A wire with two sharp bends

A hard-walled strip of width 1 has mitred corners. Its centre line comes from infinity, turns 120° left at A, runs 1.5, turns 30° right at B, and goes on for ever. Bound the eigenvalues λₙ of −∇² below the continuum's edge π².

Bounds are rounded outwards (lower ones down, upper ones up). Gaps and binding energies come from the printed numbers.

A 60° sector of radius 2 fits into the outer corner at A, out to the inner corner. The first zero of J₃ is below 6.381, so λ₁ ≤ (6.381/2)² ≤ 10.18, too high to show binding.

Let the two leads start 1/4 beyond the first and last inner corners. Cut each lead off. A hard wall at the cut raises the levels. A Robin wall with the coefficient κ = √(t − ε), where t is that lead's threshold, can only lower any level that lies below the energy ε. With ε at the edge, finite elements (Lehmann–Goerisch from below, Ritz from above) bracket the count:

lead kept, in widths | Robin levels ≥ | hard levels ≤ | count | time
0 | 7.438, 11.14 | 8.664, 15.14 | 1 | 0.3 s
1/2 | 7.778, 10.54 | 8.059, 12.72 | 1 | 0.4 s
3/2 | 7.892, 10.15 | 7.917, 11.05 | 1 | 0.5 s

Putting ε at the level gives the lower bound below, and trial tails that decay at the rate κ give the upper one. Binding is the edge minus the upper bound.

n | κ | lower | upper | binding/edge | gap/binding
1 | 1.4 | 7.9035 | 7.9068 | 19.9% | 0.17%

So exactly one level lies below the edge. By the same method, a lone bend has its lowest level in [9.8597, 9.8599] at 30° and [7.9131, 7.9186] at 120°. So by the upper bounds λ₁ binds 1.01 times as strongly as the sharpest bend alone. The table gives the trial probabilities (uncertified).

n | AB | both ends
1 | 48.1% | 51.9%